Ground-state conditions on ⟨YY⟩ for the spin-1/2 anisotropic XY model in a field on a modulated checkerboard lattice, J = (0.2, 0.8, 0.5, 1), η = 0.5, h = 1.5

Spins 1/2 with Pauli matrices X, Y, Z sit on an infinite checkerboard lattice with a periodic pattern of couplings. Its 2D cell has two sites (A, B), and A(0,1) is A shifted by (0,1) cells. Each cell's six bonds form four symmetry classes:
class 1, J₁ = 0.2: A–A(0,1) (making chains)
class 2, J₂ = 0.8: A–B(0,−1), A–B(1,−1) (making chains)
class 3, J₃ = 0.5: A–B, A–B(1,0) (making chains)
class 4, J₄ = 1: B–B(1,0) (making chains)
H = Σ J (XᵢXⱼ + η YᵢYⱼ) − h Σ Zᵢ counts each bond once, with η = 0.5 and h = 1.5. Bound y₃, the mean of ⟨YY⟩ over the class-3 bonds, from both sides, for every periodic state that has the least energy per site, e.

Bounds and ranges are rounded outwards (lower ends down, upper ends up). Widths and percentages come from the printed numbers.

Let x₁, x₂, x₃, x₄ be the means of ⟨XX⟩ over each class, y₁, y₂, y₃, y₄ those of ⟨YY⟩ over each class and m(A), m(B) those of ⟨Z⟩ over each letter's sites. Then e = 0.1 x₁ + 0.8 x₂ + 0.5 x₃ + 0.5 x₄ + 0.05 y₁ + 0.4 y₂ + 0.25 y₃ + 0.25 y₄ − 0.75 m(A) − 0.75 m(B). A ground state is stationary, ⟨[H, O]⟩ = 0 for any local O. It is also stable, ⟨P†[H, P]⟩ ≥ 0, as no local operator P can lower its energy (Bratteli–Kishimoto–Robinson). Both conditions are linear in the state, so they survive averaging over symmetries.

Call A site 0 and its neighbours A(0,1), A(0,−1), B(0,−1), B(1,−1), B, B(1,0) sites 1 to 6. Then
  [H, X₀]/2i = −1.5 Y₀ − 0.1 Z₀Y₁ − 0.1 Z₀Y₂ − 0.4 Z₀Y₃ − 0.4 Z₀Y₄ − 0.25 Z₀Y₅ − 0.25 Z₀Y₆
  [H, Y₀]/2i = 1.5 X₀ + 0.2 Z₀X₁ + 0.2 Z₀X₂ + 0.8 Z₀X₃ + 0.8 Z₀X₄ + 0.5 Z₀X₅ + 0.5 Z₀X₆
For P = aX₀ + ibY₀, stability reads a²(1.5 m(A) − 0.2 y₁ − 0.8 y₂ − 0.5 y₃) + 2ab(−1.5) + b²(1.5 m(A) − 0.4 x₁ − 1.6 x₂ − x₃) ≥ 0 for all real a and b. In particular a = ±b gives 3m(A) − 0.2 y₁ − 0.8 y₂ − 0.5 y₃ − 0.4 x₁ − 1.6 x₂ − x₃ − 3 ≥ 0 and 3m(A) − 0.2 y₁ − 0.8 y₂ − 0.5 y₃ − 0.4 x₁ − 1.6 x₂ − x₃ + 3 ≥ 0.
Stationarity of Y₀X₁, with equivalent strings merged and A(0,2) as site 7 and B(0,1) as site 8, is
  0.1 m(A) + 1.5 x₁ − 1.5 y₁ − 0.8 ⟨Y₀Z₁Y₅⟩ − 0.1 ⟨Y₀Z₁Y₇⟩ − 0.5 ⟨Y₀Z₁Y₈⟩ + 0.2 ⟨Z₀X₁X₂⟩ + 1.6 ⟨Z₀X₁X₃⟩ + ⟨Z₀X₁X₅⟩ = 0.

Any state bounds e from above. These repeat a unit along the given cell vectors, perhaps with commuting or disjoint gates on top, so that interval arithmetic can evaluate them on the infinite lattice.
optimized unit | repeated by | e ≤
four unentangled spins | (1,1) (1,−1) | −1.5312
four spins with 12 commuting gates exp(−iθSᶻSᶻ), one a bond, in local axes | (1,1) (1,−1) | −1.5408
one 16-site cluster | (2,2) (2,−2) | −1.5400
one 16-site cluster joined by four 4-site gates | (2,2) (2,−2) | −1.5443

The matrix ⟨P†Q⟩ over any list of operators is positive semidefinite in every state. A ground state averaged over symmetries keeps its energy, so entries can be equated under translations and 2 point operations, and many vanish or coincide by spin symmetries and time reversal. Optimizing over the remaining entries, or moments, is a semidefinite program, whose dual certificate is verified in interval arithmetic. Lists are centred on A and B, with 1 included, and reach is the sum of an operator's sites' distances from the centre, in bonds. This positivity uses X, Y, Z to reach 2 (69+69); H's own bond strings to reach 2 (24+24); other Pauli strings on bonds to reach 1 (42+42). Stability uses X, Y, Z to reach 1 (21+21); bond strings to reach 1 (54+54). The equations come from those short products O of two listed operators whose commutator needs no new moment. Each row minimizes and maximizes y₃, and also e where no trial energy is assumed.
row | constraints | moments | equations | y₃ | width, of the possible 2 | e | seconds for y₃
1 | positivity, and e at most the unentangled state's | 845 | 0 | −0.064 to 0.175 | 12% | ≥ −1.5501 | 0.8
2 | positivity, and e at most the best trial state's | 845 | 0 | −0.006 to 0.126 | 6.6% | ≥ −1.5501 | 0.8
3 | positivity and stationarity, with no trial state | 845 | 25 | −0.863 to 0.886 | 87% | −1.5501 to 2.2366 | 0.6
4 | row 3, and stability for P on one site | 845 | 25 | −0.004 to 0.103 | 5.4% | −1.5501 to −1.5110 | 0.8
5 | row 3, and stability for sums of one-site operators | 845 | 25 | 0.026 to 0.087 | 3.1% | −1.5501 to −1.5321 | 0.9
6 | row 5, with bond strings in those sums | 1372 | 94 | 0.033 to 0.082 | 2.5% | −1.5501 to −1.5378 | 3
7 | row 6 without stationarity | 1372 | 0 | 0.025 to 0.091 | 3.3% | −1.5501 to −1.5361 | 3
8 | row 6, and e at most the best trial state's | 1372 | 94 | 0.034 to 0.081 | 2.4% | ≥ −1.5501 | 3
9 | row 8 with longer lists | 3225 | 123 | 0.038 to 0.075 | 1.9% | ≥ −1.5493 | 24

Row 9 takes X, Y, Z to reach 3 (141+141); H's own bond strings to reach 3 (60+60); other Pauli strings on bonds to reach 2 (84+84) for positivity. The trial energy alone (row 2) leaves a window of 0.132, stability and stationarity alone (row 6) leave 0.049, and together (row 8) they leave 0.047. With no wavefunction at all, the conditions prove e ≤ −1.5378, which beats the unentangled state but not the best one.

The rows' certificates aren't printed. Row 9 gives the best lower bound on e, and a trial state the best upper one. So −1.5493 ≤ e ≤ −1.5443, which is 0.0131 to 0.0181 below the unentangled state's −1.5312. Diagonalizing 16 sites with periods (2,2) (2,−2) gives an uncertified −1.5497, which the lower bound rules out for the infinite lattice.
The result is 0.038 ≤ y₃ ≤ 0.075, from row 9. The unentangled state has 0.000, which is ruled out, and the best trial state has 0.045. Row 8 also bounds other symmetry-averaged means:
mean | proved range
x₁ | −0.022 to 0.096
x₂ | −0.127 to −0.055
x₃ | −0.108 to −0.027
XX on A–A(1,0) (2 steps apart) | −0.029 to 0.095
XX on A–A(1,1) (2 steps apart) | −0.046 to 0.086
XX on A–A(2,0) (3 steps apart) | −0.138 to 0.114

At other fields, row 6 needs no trial state to give:
h | y₃ | e | width of e's range, relative to its lower end
0.5 | −0.737 to 0.433 | −0.9419 to −0.5486 | 42%
1 | −0.395 to 0.197 | −1.1787 to −1.0246 | 13%
2 | 0.042 to 0.054 | −2.0366 to −2.0317 | 0.24%
2.5 | 0.038 to 0.043 | −2.5295 to −2.5271 | 0.095%
3.5 | 0.029 to 0.031 | −3.5216 to −3.5208 | 0.023%